Ising model on the hcp lattice, with J₁, J₁′, J₂, J₄, J₅ and J₆

The infinite hcp lattice consists of the integer points (x, y, z) with x − y ≡ 0 mod 3 for even z and x − y ≡ 1 mod 3 for odd z, with metric R² = x² + xy + y² + 2z². Each site has a spin σ = ±1, and H = Σ J σᵢσⱼ, counting each pair once, with couplings labelled by symmetry class.

class | R² | example | pairs per site
1 | 3 | (0,0,0) to (1,1,0), Δz = 0 | 3
1′ | 3 | (0,0,0) to (1,0,1), Δz = ±1 | 3
2 | 6 | (0,0,0) to (0,2,1) | 3
4 | 9 | (0,0,0) to (2,1,1), Δz = ±1 | 6
5 | 11 | (0,0,0) to (1,1,2) | 6
6 | 12 | (0,0,0) to (2,2,0) | 3

Bound the ground-state energy per site, E₀, for (J₁, J₁′, J₂, J₄, J₅, J₆) = (3, 1, 2, 1, 1, 1), (3, 2, 1, 1, 1, 1), (5, 1, 4, 1, −2, 2) and (3, 1, −1, 1, −1, 1).

With spatial averages C = ⟨σᵢσⱼ⟩, the energy per site is E = 3J₁C₁ + 3J₁′C₁′ + 3J₂C₂ + 6J₄C₄ + 6J₅C₅ + 3J₆C₆. An inequality that holds in every state of a small cluster can be averaged over all the cluster's symmetry images. That makes it a linear constraint on these moments in any configuration, periodic or not. Below, a, b, c, … are the values on a cluster's sites, in order, and brackets give the classes of their pairs. Each step adds a constraint that the last optimum violates, and minimizes E again. The steps were picked from a wider search, with the final certificate known.

For (3, 1, 2, 1, 1, 1), E = 9C₁ + 3C₁′ + 6C₂ + 6C₄ + 6C₅ + 3C₆. Term by term, E ≥ −33 at the moments (C₁, C₁′, C₂, C₄, C₅, C₆) = (−1, −1, −1, −1, −1, −1).
On the right triangle a (0,0,0), b (2,1,1), c (0,2,1) [bc in class 1; ac in 2; ab in 4], ⟨(a+b+c)²⟩ = 3 + 2C₁ + 2C₂ + 2C₄ ≥ 1, as the sum is odd, so L₁ = 1 + C₁ + C₂ + C₄ ≥ 0. It was −2 at the last optimum; now linear programming gives E ≥ −21 at (−1, −1, −1, 1, −1, −1).
On the triangle a (0,0,0), b (2,2,0), c (1,1,2) [ac, bc in 5; ab in 6], (a+b+c)² ≥ 1 gives L₂ = 1 + 2C₅ + C₆ ≥ 0. It was −2; now E ≥ −15 at (−1, −1, −1, 1, −1, 1).
On (0,0,0), (1,1,0), (−1,2,0) [all pairs in class 1], (a+b+c)² ≥ 1 gives L₃ = 1 + 3C₁ ≥ 0. It was −2; now E ≥ −13 at (−1/3, −1, −1, 1/3, −1, 1).
On (0,0,0), (1,0,1), (1,1,2) [ab, bc in 1′; ac in 5], (a+b+c)² ≥ 1 gives L₄ = 1 + 2C₁′ + C₅ ≥ 0. It was −2; now E ≥ −23/2 at (−1/3, −1/2, −1, 1/3, 0, −1).
On (0,0,0), (2,2,0), (0,2,1) [ac, bc in 2; ab in 6], (a+b+c)² ≥ 1 gives L₅ = 1 + 2C₂ + C₆ ≥ 0. It was −2, but (−1/3, −1/2, 0, −2/3, 0, −1) still reaches −23/2.
On (−1,2,0), (2,1,1), (0,0,2) [ab, bc in 4; ac in 5], (a+b+c)² ≥ 1 gives L₆ = 1 + 2C₄ + C₅ ≥ 0. It was −1/3; now E ≥ −11 at (−1/3, −1/3, −1/3, −1/3, −1/3, −1/3).
On a (2,−1,0), b (0,0,0), c (1,1,0), d (2,1,1), e (0,2,1) [ab, ac, bc, de in 1; cd, ce in 1′; ad, be in 2; ae, bd in 4], ⟨(a+b+c+d+e)²⟩ = 5 + 8C₁ + 4C₁′ + 4C₂ + 4C₄ ≥ 1, so L₇ = 1 + 2C₁ + C₁′ + C₂ + C₄ ≥ 0. It was −2/3; now E ≥ −9 at (−1/3, 1/3, −1, 1/3, −1, 1).
The certificate is E + 9 = 3L₁ + 3L₂ + 3L₇, in which no term is negative. From above, a search of periodic cells suggests σ = −1 only where y ≡ 0, 1 mod 4 (8-site cell). Per cell 16 of 24, 8 of 24, 16 of 24, 32 of 48, 32 of 48 and 16 of 24 pairs are antiparallel, and the moments are (−1/3, 1/3, −1/3, −1/3, −1/3, −1/3), so E₀ = −9.
Relative to the ordering energy (a uniformly random configuration’s energy minus this one’s), 9, the gap went 267%, 133%, 67%, 44%, 28%, 28%, 22%, 0, and dropping one constraint reopens it to 11% (L₁), 33% (L₂) or 22% (L₇). The simpler choice of σ = −1 only where 2x + 3z ≡ 0, 2, 5 mod 6 (6-site cell) has moments (−1/3, −1/9, −1/9, −1/9, −1/3, −1/3), so the certificate's nonzero term is L₁ = 4/9, and it lies 3·(4/9) = 4/3 above the lower bound.

For (3, 2, 1, 1, 1, 1), E = 9C₁ + 6C₁′ + 3C₂ + 6C₄ + 6C₅ + 3C₆. With L₁ to L₇, E ≥ −10 at (−1/3, −1/2, 2/3, −1/2, 0, −1).
On (4,−2,0), (0,0,0), (2,2,0) [all pairs in class 6], (a+b+c)² ≥ 1 gives L₈ = 1 + 3C₆ ≥ 0. It was −2; now E ≥ −9 at (−1/3, −1/3, 1/3, −1/3, −1/3, −1/3).
On a (0,2,−1), b (2,−1,0), c (−2,1,0), d (0,3,0), e (1,0,1) [ad, be in 1′; ab, ac, ce, de in 4; ae in 5; bc, bd, cd in 6], ⟨(a+b+c+d+e)²⟩ = 5 + 4C₁′ + 8C₄ + 2C₅ + 6C₆ ≥ 1, so L₉ = 2 + 2C₁′ + 4C₄ + C₅ + 3C₆ ≥ 0. It was −4/3; now E ≥ −17/2 at (−1/3, −1/4, 1/6, −1/4, −1/2, 0).
On (0,0,0), (−1,2,0), (1,1,2) [ab in 1; ac, bc in 5], (a+b+c)² ≥ 1 gives L₁₀ = 1 + C₁ + 2C₅ ≥ 0. It was −1/3; now E ≥ −8 at (−1/3, −1/3, 0, 0, −1/3, −1/3).
On a (0,0,0), b (1,1,0), c (−1,2,0), d (1,0,1), e (0,2,1) [ab, ac, bc, de in 1; ad, bd, be, ce in 1′; ae, cd in 2], ⟨(a+b+c+d+e)²⟩ = 5 + 8C₁ + 8C₁′ + 4C₂ ≥ 1, so L₁₁ = 1 + 2C₁ + 2C₁′ + C₂ ≥ 0. It was −1/3; now E ≥ −23/3 at (−1/3, −1/3, 1/3, −1/3, −1/3, 1/9).
The certificate is E + 23/3 = (1/6)L₃ + 2L₇ + L₉ + (5/2)L₁₀ + L₁₁. Take σ = −1 only where 2x + 3z ≡ 0, 2, 5 mod 6 (6-site cell). Per cell 12 of 18, 10 of 18, 10 of 18, 20 of 36, 24 of 36 and 12 of 18 pairs are antiparallel, and the moments are (−1/3, −1/9, −1/9, −1/9, −1/3, −1/3), so E₀ = −23/3.
Relative to the ordering energy, 23/3, the gap went 30%, 17%, 11%, 4.3%, 0, and dropping one constraint reopens it to 3.3% (L₃), 8.7% (L₇), 17% (L₉), 11% (L₁₀) or 4.3% (L₁₁). The simpler choice of σ = −1 only where x + y ≡ 0 mod 2 (4-site cell, B19 order) has moments (−1/3, −1/3, 1, −1/3, −1/3, 1), so the certificate's nonzero terms are L₇ = 2/3, L₉ = 8/3 and L₁₁ = 2/3, and it lies 2·(2/3) + 8/3 + 2/3 = 14/3 above the lower bound.

For (5, 1, 4, 1, −2, 2), E = 15C₁ + 3C₁′ + 12C₂ + 6C₄ − 12C₅ + 6C₆. With L₁ to L₁₁, E ≥ −24 at (−1/3, 1/3, −1/3, −1/3, 1, −1/3).
On the sites of L₁₀, (a+b−c)² ≥ 1 gives L₁₂ = 1 + C₁ − 2C₅ ≥ 0. It was −4/3; now E ≥ −16 at (−1/3, 1/3, −1/3, −1/3, 1/3, −1/3).
On a (0,0,0), b (1,1,0), c (−1,2,0), d (0,0,2), e (1,1,2) [ab, ac, bc, de in 1; ad, be in a further class 3, with R² = 8; ae, bd, cd, ce in 5], ⟨(a+b+c−d−e)²⟩ = 5 + 8C₁ − 8C₅ − 4C₃ ≥ 1, so 1 + 2C₁ − 2C₅ − C₃ ≥ 0. On a (0,0,0), b (2,−2,1), c (−2,0,1), d (0,2,1), e (0,0,2) [ab, ac, ad, be, ce, de in 2; ae in 3; bc, bd, cd in 6], ⟨(a+b+c+d+e)²⟩ = 5 + 12C₂ + 6C₆ + 2C₃ ≥ 1, so 2 + 6C₂ + 3C₆ + C₃ ≥ 0. Adding these two cancels C₃ and leaves L₁₃ = 3 + 2C₁ + 6C₂ − 2C₅ + 3C₆ ≥ 0. It was −4/3; now E ≥ −218/15 at (−1/3, 1/3, −2/15, −8/15, 1/3, −13/45).
On a (1,0,−1), b (1,1,0), c (2,2,0), d (0,3,0), e (1,0,1) [bc, bd, cd in 1; ab, be in 1′; ae in 3; ac, ad, ce, de in 4], ⟨(a+b+c+d+e)²⟩ = 5 + 6C₁ + 4C₁′ + 8C₄ + 2C₃ ≥ 1, so 2 + 3C₁ + 2C₁′ + 4C₄ + C₃ ≥ 0. On a (0,0,0), b (1,1,0), c (−1,2,0), d (0,0,2), e (1,1,2) [ab, ac, bc, de in 1; ad, be in 3; ae, bd, cd, ce in 5], ⟨(a+b+c−d−e)²⟩ = 5 + 8C₁ − 8C₅ − 4C₃ ≥ 1, so 1 + 2C₁ − 2C₅ − C₃ ≥ 0. Adding these two cancels C₃ and leaves L₁₄ = 3 + 5C₁ + 2C₁′ + 4C₄ − 2C₅ ≥ 0. It was −4/5; now E ≥ −40/3 at (−1/3, −1/9, −1/9, −1/9, 1/3, −1/3).
The certificate is E + 40/3 = (1/3)L₃ + (5/2)L₁₂ + 2L₁₃ + (3/2)L₁₄. Take σ = −1 only where 2x − z ≡ 0, 1, 3 mod 6 (6-site cell). Per cell 12 of 18, 10 of 18, 10 of 18, 20 of 36, 12 of 36 and 12 of 18 pairs are antiparallel, which matches the optimum, so E₀ = −40/3.
Relative to the ordering energy, 40/3, the gap went 80%, 20%, 9.0%, 0, and dropping one constraint reopens it to 5.0% (L₃), 25% (L₁₂), 20% (L₁₃) or 9.0% (L₁₄). For general couplings the multipliers are (6J₁ − 10J₁′ − J₂ − 2J₄ + 6J₅)/6 on L₃, 6J₁′ − 6J₄ on L₇, (2J₁′ − J₂ − 2J₄ + 2J₆)/2 on L₈, (5J₁′ − J₂ − 8J₄ − 6J₅)/2 on L₁₂, (J₂ + 2J₄ − 2J₁′)/2 on L₁₃ and (6J₄ − 3J₁′)/2 on L₁₄. Varying J₆ alone, the proof holds for J₆ ≥ 2.

For (3, 1, −1, 1, −1, 1), E = 9C₁ + 3C₁′ − 3C₂ + 6C₄ − 6C₅ + 3C₆. With L₁ to L₁₄, E ≥ −10 at (−1/3, −2/3, 1, 1/6, 1/3, −1/3).
On a (0,−1,−1), b (2,1,−1), c (2,−1,0), d (0,0,0), e (−2,1,0), f (1,1,0), g (−1,2,0), k (0,3,0), l (1,0,1), m (−1,1,1), o (0,2,1), add these lines, whose means follow the arrows:
  cd + cf + de + df + dg + eg + fg + fk + gk + lm + lo + mo → 12C₁
  4cl + dl + dm + em + fl + fo + gm + go + ko → 12C₁′
  do + fm − 2gl − 3(ac + bc) → −6C₂
  3(ag + bg) + cm + co + el + eo + kl + km → 12C₄
  −3(al + bl) → −6C₅
  3ab + ce + ck + ek → 6C₆
  dk + ef − 2cg → 0, in a further class 4′, with R² = 9
Over 2¹¹ states the least sum is −10, so L₁₅ = 5 + 6C₁ + 6C₁′ − 3C₂ + 6C₄ − 3C₅ + 3C₆ ≥ 0. It was −5, but (−1/3, 1, 1, −2/3, 1/3, −1/3) still reaches −10.
On a (1,0,−1), b (2,1,−1), c (0,2,−1), d (2,−1,0), e (0,0,0), f (3,0,0), g (1,1,0), k (−1,2,0), l (2,2,0), m (0,3,0), o (3,−1,1), p (1,0,1), r (−1,1,1), s (2,1,1), t (0,2,1), u (1,3,1), v (1,1,2), add:
  3(df + ek + lm) + 2(dg + eg + fg + gk + gl + gm + op + os + pr + rt + su + tu) + ab + ac + bc + de + fl + km → 39C₁
  2(do + er + fo + kr + lu + mu) + dp + ep + fs + gp + gs + gt + kt + ls + mt − (ad + ae + bf + bl + ck + cm + pv + sv + tv) → 12C₁′
  −(af + ak + bd + bm + ce + cl + ds + et + fp + go + gr + gu + kp + lt + ms) − 5(ov + rv + uv) → −30C₂
  2(al + am + be + bk + cd + cf + dr + dt + eo + es + ft + fu + ks + ku + lo + lp + mp + mr) → 36C₄
  −2(ao + ar + as + at + bo + bp + bt + bu + cp + cr + cs + cu) − 4(dv + ev + fv + kv + lv + mv) → −48C₅
  3(or + ou + ru) + 2(dm + el + fk) → 15C₆
Over 2¹⁷ states the least sum is −40, so L₁₆ = 40 + 39C₁ + 12C₁′ − 30C₂ + 36C₄ − 48C₅ + 15C₆ ≥ 0. It was −36; now E ≥ −7 at (−1/3, 0, 0, −1/6, 1/3, −1/3).
On the sites of L₁₆, add:
  4(df + dg + eg + ek + fg + gk + gl + gm + lm) + 2(op + os + pr + rt + su + tu) + ab + ac + bc + de + fl + km → 54C₁
  2(do + er + fo + gp + gs + gt + kr + lu + mu) + ag + bg + cg + dp + ep + fs + kt + ls + mt − (ad + ae + bf + bl + ck + cm + pv + sv + tv) → 18C₁′
  2(go + gr + gu) − (af + ak + bd + bm + ce + cl + ds + et + fp + kp + lt + ms) − 2(ov + rv + uv) → −12C₂
  3(al + am + be + bk + cd + cf + dt + es + ft + ks + lp + mp) + 2(dr + eo + fu + ku + lo + mr) → 48C₄
  −2(ao + ar + as + at + bo + bp + bt + bu + cp + cr + cs + cu) − 3(dv + ev + fv + kv + lv + mv) → −42C₅
  2(dm + el + fk + or + ou + ru) → 12C₆
  ap + bs + ct − 3gv → 0, in class 3
Over 2¹⁷ states the least sum is −42, so L₁₇ = 7 + 9C₁ + 3C₁′ − 2C₂ + 8C₄ − 7C₅ + 2C₆ ≥ 0. It was −1/3; now E ≥ −62/9 at (−1/3, −1/27, 2/27, −5/54, 1/3, −1/3).
The certificate is E + 62/9 = (7/9)L₃ + (5/18)L₈ + (1/6)L₁₂ + (2/9)L₁₅ + (1/18)L₁₆ + (1/3)L₁₇. Take σ = −1 only at (2,−4,0), (0,−3,0), (−1,−1,0), (2,−1,0), (0,0,0), (3,0,0), (2,2,0), (0,3,0), (3,3,0), (2,5,0), (0,6,0), (0,−4,1), (3,−4,1), (1,−3,1), (0,−1,1), (1,0,1), (4,0,1), (0,2,1), (1,3,1), (4,3,1), (1,6,1), (1,−2,2), (1,1,2), (4,1,2), (2,2,2), (1,4,2), (2,−2,3), (0,−1,3), (−1,1,3), (2,1,3), (0,2,3), (0,5,3), with periods (0,0,4), (6,0,0), (−4,8,2) (64-site cell). Per cell 128 of 192, 100 of 192, 88 of 192, 204 of 384, 128 of 384 and 128 of 192 pairs are antiparallel, and the moments are (−1/3, −1/24, 1/12, −1/16, 1/3, −1/3), so −62/9 ≤ E₀ ≤ −27/4. The gap, (2/9)·(1/8) + (1/18)·(3/4) + (1/3)·(5/24) = 5/36, comes from L₁₅ = 1/8, L₁₆ = 3/4 and L₁₇ = 5/24. The search did not close it.
Relative to the ordering energy, 27/4, the gap went 48%, 48%, 3.7%, 2.1%, and dropping one constraint widens it to 22% (L₃), 5.6% (L₈), 2.7% (L₁₂), 6.4% (L₁₅), 19% (L₁₆) or 3.7% (L₁₇). The simpler choice of σ = −1 only where 2x − z ≡ 0, 1, 3 mod 6 (6-site cell) has moments (−1/3, −1/9, −1/9, −1/9, 1/3, −1/3), so the certificate's nonzero term is L₁₆ = 4, and it lies (1/18)·4 = 2/9 above the lower bound.

The searches whose results were kept took 4 s.